LiHe⁴⁺ at a bond length of 8, lowest δ state: a short moment bootstrap, with its complete proof

An electron moves around two fixed nuclei on the z axis: A, of charge 3, at z = −4, and B, of charge 2, at z = 4. Its distances are a from A and b from B. E is the lowest level with angular momentum 2 about the z axis. In atomic units, without the constant Coulomb energy between A and B,
  H = −∇²/2 + V, with V = −3/a − 2/b.
A large variational calculation gives a computed E, which guides the searches but is not used in the proofs. The task is to bound E from both sides without a basis set, by a proof that can be checked by hand.

Use the prolate spheroidal coordinates λ = (a + b)/8 and μ = (a − b)/8, and let p = λ² − μ², so that λ ≥ 1, −1 ≤ μ ≤ 1 and V = μ/(4p) − 5λ/(4p). The lowest state is unique and has no nodes beyond those that its symmetry forces, so it is χ times a function of λ and μ, where χ = (x + iy)². As ∇²χ = 0, ∇²(χf) = χΔf, where Δf = ∇²f + 2∇χ·∇f/χ. Then
  |∇λ|² = (λ² − 1)/(16p), |∇μ|² = (1 − μ²)/(16p), ∇λ·∇μ = 0, Δλ = 3λ/(8p), Δμ = −3μ/(8p).

Let ψ be the lowest state, ⟨X⟩ the mean of X with weight |ψ|², and g = ∇ ln(ψ/χ). For any function f, ⟨f(H − E)⟩ = 0, which after integrating by parts reads
  ⟨f|g|²/2 + f(V − E) − Δf/4⟩ = 0.
For any vector field Y, integrating by parts gives
  ⟨Y·g + div Y/2⟩ = 0,
where div includes the weight |χ|², so that div(h∇v) = ∇h·∇v + hΔv. Here Y and ∇f must stay bounded near the charges, have no jumps, and grow at most like a power, so that no boundary term is left. The bootstrap keeps a few of these identities, forgets that they come from a wave function, and allows any probability distribution of the configuration and of g that satisfies them. The bound is the lowest energy of any allowed distribution. An identity that this distribution already satisfies can't improve it alone. One that it violates may not either, if other distributions tie with it. To prove a bound, add the identities with multipliers, so that f and Y become sums. Completing the square in g gives
  ⟨f(V − E) − Δf/4 + div Y/2 − |Y|²/(2f)⟩ ≤ 0, provided that f ≥ 0.
So if the function in these brackets is nowhere negative with E₀ in place of E, then (E − E₀)⟨f⟩ ≥ 0, and E ≥ E₀. “Proved” means that this was verified rigorously for all configurations by Bernstein subdivision. Proved bounds are rounded outwards, the window comes from the printed bounds, and its percentage is rounded up. Limits are for ε → 0⁺, and a vanishing probability can still add to a mean that is large there. The distributions are rounded, so they meet even the kept identities only to within about 3% of their terms.

Each round scans a list of 18 simple identities for single additions, taking each f with its matching Y. It also looks for groups, by adding all the identities up to some degree and, if they gain, dropping the least useful in turn. It sets aside additions that gain too little, are numerically doubtful, or would bring more than 6 new identities or 12 in all. Of the rest it keeps the one with the largest estimate of ln(old gap/new gap)/(n + 1), even if another has a better bound. Here n is the number of identities added, and the gap is to the computed E. Any other additions shown are picked afterwards, and only if their bounds are worse and don't nearly tie. The tests on the distributions also come afterwards, and play no part in the choice.

Start with (1) and (2):
  (1) f = 1: ⟨|g|²⟩/2 + ⟨μ/p⟩/4 − 5⟨λ/p⟩/4 − E = 0.
  (2) Y = ∇λ: ⟨∇λ·g⟩ + 3⟨λ/p⟩/16 = 0.
With f = 1 and Y = 8∇λ, E ≥ −2 is proved.
The allowed distribution with the lowest energy is about this one (computed), which no wave function has:
  probability 1 at λ = 1/ε + 1, μ = 0 (far away, in the midplane), with g = −8∇λ
  probability 5.3ε at λ = 1, μ = ε − 1 (at A), with g = −8∇λ

Round 1. Some of the candidate identities, tested on this distribution with E = −2:
  (3) Y = ∇μ: ⟨∇μ·g⟩ − 3⟨μ/p⟩/16 = 0.
    Here the left side is 0 + 0.497 ≈ 0.497.
  (4) Y = μ∇μ: ⟨μ∇μ·g⟩ + ⟨1/p⟩/32 − 7⟨μ²/p⟩/32 = 0.
    Here the left side is 0 + 0.083 − 0.580 ≈ −0.497.
Adding identities to those kept so far would give (computed):
  (3): E ≥ −1.39
  (4): E ≥ −0.79
Keep (4). The optimum is near f = 1 and Y = 4.57∇λ − 4.64μ∇μ.
The search goes on, and adds identities in four more rounds. A short proof is then sought for each round in turn, from the last back, and this is the latest round that gives one. The best bound proved along the way, by Bernstein subdivision, is E ≥ −0.74315, with f = 1 − 0.3334μ + 0.027λ² − 0.27μ² and Y = (3.7878 + 0.63λ − 1.47μ − 1.3μ²)∇λ + (2.38 + 0.09λ − 3.548μ − 1.75μ²)∇μ.

For a short proof, settle for E₀ = −0.8. Try larger and larger scales for the multipliers, rounding them to whole numbers one at a time and optimizing the rest again. The shortest proof found has f = 5 and Y = 23∇λ − 23μ∇μ. Then
  Δf = 0
  div Y = −23(1 − 6λ − 7μ²)/(16p)
  |Y|² = 529(λ² − 1)/(16p) + 529μ²(1 − μ²)/(16p)
  U = f(V − E₀) − Δf/4 + div Y/2 = −0.03125(23 + 62λ − 40μ − 128p − 161μ²)/p
No term of f is negative, so it remains to show that 2fU ≥ |Y|². Multiply by D = 16(λ² − μ²), which is positive:
  2DU = −23 − 62λ + 40μ + 128λ² + 33μ²
  D|Y|² = −529 + 529λ² + 529μ² − 529μ⁴
  N = D(2fU − |Y|²) = 414 − 310λ + 200μ + 111λ² − 364μ² + 529μ⁴
N/(Df²) is lowest near λ = 1.5, μ = −0.69, so try simple squares, including some that are small there, along with factors that can't be negative in any configuration, and choose among them by linear programming:
  N = 76(1 − 2μ²)² + 22(3 − 2λ)² + 50(2 + 3μ)²/3 + (7 − 15μ²)² + 23(λ − 1)² + 4/3
In the final forms, every term is a product of squares and of factors that are nonnegative in the allowed ranges, so N ≥ 0 everywhere, and E ≥ −0.8.

For an upper bound, try ψ = χP exp(−S), with S = αλ and P a polynomial. With the parameters optimized (computed), a constant polynomial gives −0.6458. Add up to three more terms, one at a time, for as long as each closes at least 5% of the gap to the computed E and leaves the working short.
For the first of them, 10 candidates are tried. The best, and a few of those that do clearly worse, would give:
  λμ²: −0.6658
  λ: −0.6459
  μ: −0.6823
Keep μ.
The other nine are tried for the next term, and are listed in the same way:
  μ²: −0.7194
  λ³: −0.6823
  λ²: −0.6823
  μ³: −0.6889
Keep μ².
The other eight are tried for the next term, and are listed in the same way:
  λμ: −0.7194
  λ³: −0.7194
  μ³: −0.7356
  μ⁴: −0.7216
Keep μ³.

Take S = 13λ/3 and P = 1 − 3μ + 9μ² − 9μ³. By the variational principle E ≤ ⟨WP² + |∇P|²/2⟩/⟨P²⟩, where ⟨X⟩ is now the mean of X with weight |χ|² exp(−2S). Here
  W = V + ΔS/2 − |∇S|²/2 = (169 − 126λ + 72μ − 169λ²)/(288p)
  P² = 1 − 6μ + 27μ² − 72μ³ + 135μ⁴ − 162μ⁵ + 81μ⁶
  |∇P|²/2 = 9(1 − 12μ + 53μ² − 96μ³ + 27μ⁴ + 108μ⁵ − 81μ⁶)/(32p)
The volume element times |χ|² is proportional to (1 − μ²)²(λ² − 1)²(λ² − μ²), with μ from −1 to 1 and λ from 1 to ∞. Every integrand is then a polynomial times exp(−kλ), and the integrals Aₙ of λⁿ exp(−kλ) obey Aₙ = A₀ + nAₙ₋₁/k.
With the exact means, ⟨P²⟩ ≈ 11.147 and ⟨WP² + |∇P|²/2⟩ ≈ −8.1983, which proves E ≤ −0.7354.

Together, −0.8 ≤ E ≤ −0.7354, a window of 0.0646. The continuum for this symmetry starts at 0, so the state is bound, and the window is at most 8.8% of its binding energy.